Anticommutators of three-fermion operators for the Hubbard model on an open chain of nine sites

The number of electrons is free. H is the hopping below for each spin, plus U(n↑ − ½)(n↓ − ½) on each site. Enclose the lowest eigenvalue E₀ for
  (a) the hopping (−c₁†c₂ − c₂†c₃ − 3c₃†c₄ − c₄†c₅ − c₅†c₆ − 3c₆†c₇ − c₇†c₈ − c₈†c₉ + h.c.), with U = 8
  (b) the hopping (−2c₁†c₂ − 2c₂†c₃ − 4c₃†c₄ − 2c₄†c₅ − 2c₅†c₆ − 4c₆†c₇ − 2c₇†c₈ − 2c₈†c₉ + h.c.), with U = 8
  (c) the hopping (−2c₁†c₂ − c₂†c₃ − 2c₃†c₄ − 2c₄†c₅ − 2c₅†c₆ − 2c₆†c₇ − c₇†c₈ − 2c₈†c₉ + h.c.), with U = 24, 24, 24, 8, 24, 8, 24, 24, 24 site by site

Bounds are rounded outwards (lower ones down, upper ones up). Percentages come from the rounded numbers as printed.

(a) For the annihilator χ of one site and spin, let ζ = 2n − 1 for the opposite spin there. Let η be (U/8)ζχ plus each neighbour's annihilator times a share of that bond's hopping. Then η†η + ηη† is the number r², the sum of the squared coefficients. With A = rχ + η and B = rχ − η, A†A + BB† = 2r(r + K), where K is the site's shares of the bonds plus half its interaction. So K ≥ −r. Take
  at c₁, η = ζc₁ − (1/2)c₂, r² = 1 + 1/4 = 5/4
  at c₂, η = ζc₂ − (1/2)c₁ − (1/2)c₃, r² = 1 + 1/4 + 1/4 = 3/2
  at c₃, η = ζc₃ − (1/2)c₂ − (3/2)c₄, r² = 1 + 1/4 + 9/4 = 7/2
  at c₄, η = ζc₄ − (3/2)c₃ − (1/2)c₅, r² = 1 + 9/4 + 1/4 = 7/2
  at c₅, η = ζc₅ − (1/2)c₄ − (1/2)c₆, r² = 1 + 1/4 + 1/4 = 3/2
  at c₆, η = ζc₆ − (1/2)c₅ − (3/2)c₇, r² = 1 + 1/4 + 9/4 = 7/2
  at c₇, η = ζc₇ − (3/2)c₆ − (1/2)c₈, r² = 1 + 9/4 + 1/4 = 7/2
  at c₈, η = ζc₈ − (1/2)c₇ − (1/2)c₉, r² = 1 + 1/4 + 1/4 = 3/2
  at c₉, η = ζc₉ − (1/2)c₈, r² = 1 + 1/4 = 5/4
Each bond's two shares add up to its hopping, so H is the sum of the K over sites and spins, and E₀ ≥ −2(√5/2 + √6/2 + √14/2 + √14/2 + √6/2 + √14/2 + √14/2 + √6/2 + √5/2) = −2√5 − 3√6 − 4√14 ≥ −26.7873.

For an upper bound, use a product of dimers, between which hopping has mean 0. A dimer with hopping t and repulsions U and U′ has the ground-state energy −√(4t² + (U + U′)²/16), and a lone electron has −U/4. Take the dimers 1–2, 3–4, 6–7 and 8–9, and one electron on each remaining site. Then E₀ ≤ −√(4 + 16) − √(36 + 16) − √(36 + 16) − √(4 + 16) − 2 = −2 − 4√5 − 4√13 ≤ −25.3664.

Hence −26.7873 ≤ E₀ ≤ −25.3664, a gap of 19% of the trial energy's depth below the level of separate atoms (at −18).

(b) Take
  at c₁, η = ζc₁ − c₂, r² = 1 + 1 = 2
  at c₂, η = ζc₂ − c₁ − c₃, r² = 1 + 1 + 1 = 3
  at c₃, η = ζc₃ − c₂ − 2c₄, r² = 1 + 1 + 4 = 6
  at c₄, η = ζc₄ − 2c₃ − (3/2)c₅, r² = 1 + 4 + 9/4 = 29/4
  at c₅, η = ζc₅ − (1/2)c₄ − (1/2)c₆, r² = 1 + 1/4 + 1/4 = 3/2
  at c₆, η = ζc₆ − (3/2)c₅ − 2c₇, r² = 1 + 9/4 + 4 = 29/4
  at c₇, η = ζc₇ − 2c₆ − c₈, r² = 1 + 4 + 1 = 6
  at c₈, η = ζc₈ − c₇ − c₉, r² = 1 + 1 + 1 = 3
  at c₉, η = ζc₉ − c₈, r² = 1 + 1 = 2
So E₀ ≥ −2(√2 + √3 + √6 + √29/2 + √6/2 + √29/2 + √6 + √3 + √2) = −4√2 − 4√3 − 5√6 − 2√29 ≥ −35.6029.

Take the dimers 1–2, 3–4, 6–7 and 8–9, and one electron on each remaining site. Then E₀ ≤ −√(16 + 16) − √(64 + 16) − √(64 + 16) − √(16 + 16) − 2 = −2 − 8√2 − 8√5 ≤ −31.2022.

Hence −35.6029 ≤ E₀ ≤ −31.2022, a gap of 33% of the trial energy's depth below the level of separate atoms (at −18).

(c) Take
  at c₁, η = 3ζc₁ − c₂, r² = 9 + 1 = 10
  at c₂, η = 3ζc₂ − c₁ − (1/2)c₃, r² = 9 + 1 + 1/4 = 41/4
  at c₃, η = 3ζc₃ − (1/2)c₂ − (3/2)c₄, r² = 9 + 1/4 + 9/4 = 23/2
  at c₄, η = ζc₄ − (1/2)c₃ − (1/2)c₅, r² = 1 + 1/4 + 1/4 = 3/2
  at c₅, η = 3ζc₅ − (3/2)c₄ − (3/2)c₆, r² = 9 + 9/4 + 9/4 = 27/2
  at c₆, η = ζc₆ − (1/2)c₅ − (1/2)c₇, r² = 1 + 1/4 + 1/4 = 3/2
  at c₇, η = 3ζc₇ − (3/2)c₆ − (1/2)c₈, r² = 9 + 9/4 + 1/4 = 23/2
  at c₈, η = 3ζc₈ − (1/2)c₇ − c₉, r² = 9 + 1/4 + 1 = 41/4
  at c₉, η = 3ζc₉ − c₈, r² = 9 + 1 = 10
So E₀ ≥ −2(√10 + √41/2 + √46/2 + √6/2 + 3√6/2 + √6/2 + √46/2 + √41/2 + √10) = −5√6 − 4√10 − 2√41 − 2√46 ≥ −51.2675.

Take the dimers 1–2, 4–5, 6–7 and 8–9, and one electron on each remaining site. Then E₀ ≤ −√(16 + 144) − √(16 + 64) − √(16 + 64) − √(16 + 144) − 6 = −6 − 8√5 − 8√10 ≤ −49.1867.

Hence −51.2675 ≤ E₀ ≤ −49.1867, a gap of 65% of the trial energy's depth below the level of separate atoms (at −46).